Bounds on BeLiHe⁷⁺ (isosceles triangle with apex angle 120°, R = 0.8 bohr) carried over from other molecules

Two electrons move in the continuum around fixed nuclei: Li and He are each a distance R from Be, at an angle of 120°, where R = 0.8. In atomic units Ĥ = h₁ + h₂ + 1/r₁₂, with h = −∇²/2 − 3/r_Li − 4/r_Be − 2/r_He. Energies omit the nuclear repulsion, 8/0.8 + 12/0.8 + 6/1.3856 ≈ 29.330. The point group is Cs, with Li at (0.64, 0, 0), Be at (−0.14, −0.19, 0) and He at (−0.69, 0.38, 0). How well do certified results for other charges and sizes bound the energy E of its lowest singlet and triplet, with no new integral?

Bounds are rounded outwards (lower ones down, upper ones up), with L/κ and its weighted sum rounded down and the cost of missing charge up. Percentages come from the printed numbers.

Let another molecule have the certified lower bound L, and fit on some of these centres when enlarged κ times. Scaling gives κT − ΣZ/r + 1/r₁₂ ≥ L/κ with its charges Z, where T is the kinetic energy. From a library of solved molecules of comparable charge and size, a linear program picks some, with weights w that use no more repulsion than Ĥ has (Σw ≤ 1), and leave a share t = 1 − Σwκ ≥ 0 of T. If charges totalling z are missing once w is rounded down, they and tT are bounded like a hydrogenic atom, which costs z²/t for singlets and 5z²/(8t) for triplets. Then E is at least Σ wL/κ less that cost. Each row names a molecule, its charges and the centres that it is put on, and κ is the first two centres' distance here over that in the molecule (rounded up if irrational).

singlets of diatomics | L | κ | Z at Li | Z at Be | Z at He | L/κ | w
Li₂⁴⁺ (3, 3) on Li, Be | −13.512 | 0.8/1.25 = 0.64 | 3 | 3 | 0 | −21.113 | 0.193
Li₂⁴⁺ (3, 3) on Be, He | −13.512 | 0.8/1.25 = 0.64 | 0 | 3 | 3 | −21.113 | 0.342
Be₂⁶⁺ (4, 4) on Be, He | −23.854 | 0.8/1 = 0.8 | 0 | 4 | 4 | −29.818 | 0.117
N₂¹²⁺ (7, 7) on Li, Be | −79.698 | 0.8/0.5 = 1.6 | 7 | 7 | 0 | −49.812 | 0.274
N₂¹²⁺ (7, 7) on Li, He | −65.942 | 1.385641/0.8 ≈ 1.73206 | 7 | 0 | 7 | −38.072 | 0.071
weighted sum |  | 0.99737626 | 2.994 | 3.991 | 1.991 | −31.1358 | 0.997

With z = 0.006 + 0.009 + 0.009 and t = 0.00262374, E ≥ −31.1358 − 0.2196 = −31.3554.

singlets of up to three centres | L | κ | Z at Li | Z at Be | Z at He | L/κ | w
LiHe₂⁵⁺ (2, 3, 2) on Li, Be, He | −15.569 | 0.8/1 = 0.8 | 2 | 3 | 2 | −19.462 | 0.625
Be₂Li⁹⁺ (4, 4, 3) on Li, Be, He | −32.680 | 0.8/0.8 = 1 | 4 | 4 | 3 | −32.680 | 0.25
FC¹³⁺ (9, 6) on Be, Li | −107.442 | 0.8/0.4 = 2 | 6 | 9 | 0 | −53.721 | 0.125
weighted sum |  | 1 | 3 | 4 | 2 | −27.0489 | 1

No charge is missing, so E ≥ −27.0489. From above, the library's best singlet trial function for this shape, that of LiHe₂⁵⁺ (2, 3, 2) on Li, Be, He, with κ = 0.8, has T ≤ 7.445, 1/r₁₂ ≤ 1.536 and Σ1/r ≥ 2.232 at Li/He and 5.206 at Be, so E ≤ 7.445/0.8² + (1.536 − 5·2.232 − 4·5.206)/0.8 ≤ −26.427.

triplets of diatomics | L | κ | Z at Li | Z at Be | Z at He | L/κ | w
LiHe³⁺ (3, 2) on Be, He | −9.062 | 0.8/1.5 = 8/15 | 0 | 3 | 2 | −16.992 | 0.151
Li₂⁴⁺ (3, 3) on Li, Be | −12.860 | 0.8/1.25 = 0.64 | 3 | 3 | 0 | −20.094 | 0.366
B₂⁸⁺ (5, 5) on Li, He | −32.235 | 1.385641/1.25 ≈ 1.10852 | 5 | 0 | 5 | −29.080 | 0.176
OC¹²⁺ (8, 6) on Be, Li | −74.797 | 0.8/0.5 = 1.6 | 6 | 8 | 0 | −46.749 | 0.17
OC¹²⁺ (8, 6) on Be, He | −74.797 | 0.8/0.5 = 1.6 | 0 | 8 | 6 | −46.749 | 0.135
weighted sum |  | 4677529/4687500 | 2.998 | 3.991 | 1.992 | −29.2968 | 0.998

With z = 0.002 + 0.009 + 0.008 and t = 9971/4687500, E ≥ −29.2968 − 0.1061 = −29.4029.

triplets of up to three centres | L | κ | Z at Li | Z at Be | Z at He | L/κ | w
LiHe₂⁵⁺ (2, 3, 2) on Li, Be, He | −13.458 | 0.8/1 = 0.8 | 2 | 3 | 2 | −16.823 | 0.625
Be₂Li⁹⁺ (4, 4, 3) on Li, Be, He | −30.391 | 0.8/0.8 = 1 | 4 | 4 | 3 | −30.391 | 0.25
FC¹³⁺ (9, 6) on Be, Li | −90.331 | 0.8/0.4 = 2 | 6 | 9 | 0 | −45.166 | 0.125
weighted sum |  | 1 | 3 | 4 | 2 | −23.7579 | 1

No charge is missing, so E ≥ −23.7579. From above, the library's best triplet trial function for this shape, that of LiHeH⁴⁺ (2, 3, 1) on Li, Be, He, with κ = 0.64, has T ≤ 7.391, 1/r₁₂ ≤ 0.765 and Σ1/r ≥ 2.959 at Li, 3.878 at Be and 1.318 at He, so E ≤ 7.391/0.64² + (0.765 − 3·2.959 − 4·3.878 − 2·1.318)/0.64 ≤ −22.986.

Solving this system directly shows the losses. In brackets is each bound's distance from the direct upper bound, relative to the ionization energy (the ion's ground energy, from a separate trial function, less this level's upper bound: −14.462 + 26.690 = 12.228 for ¹A′, −14.462 + 23.270 = 8.808 for ³A′):

spin | direct enclosure | direct, without electron repulsion | carried lower bounds | carried upper bound
singlet | [−26.690654, −26.690509] | −28.940 (18%) | −31.3554 (38%), −27.0489 (2.9%) | −26.427 (2.2%)
triplet | [−23.270696, −23.270175] | −24.455 (13%) | −29.4029 (70%), −23.7579 (5.5%) | −22.986 (3.2%)

The carried bounds alone put the triplet at least 2.6691 above the singlet.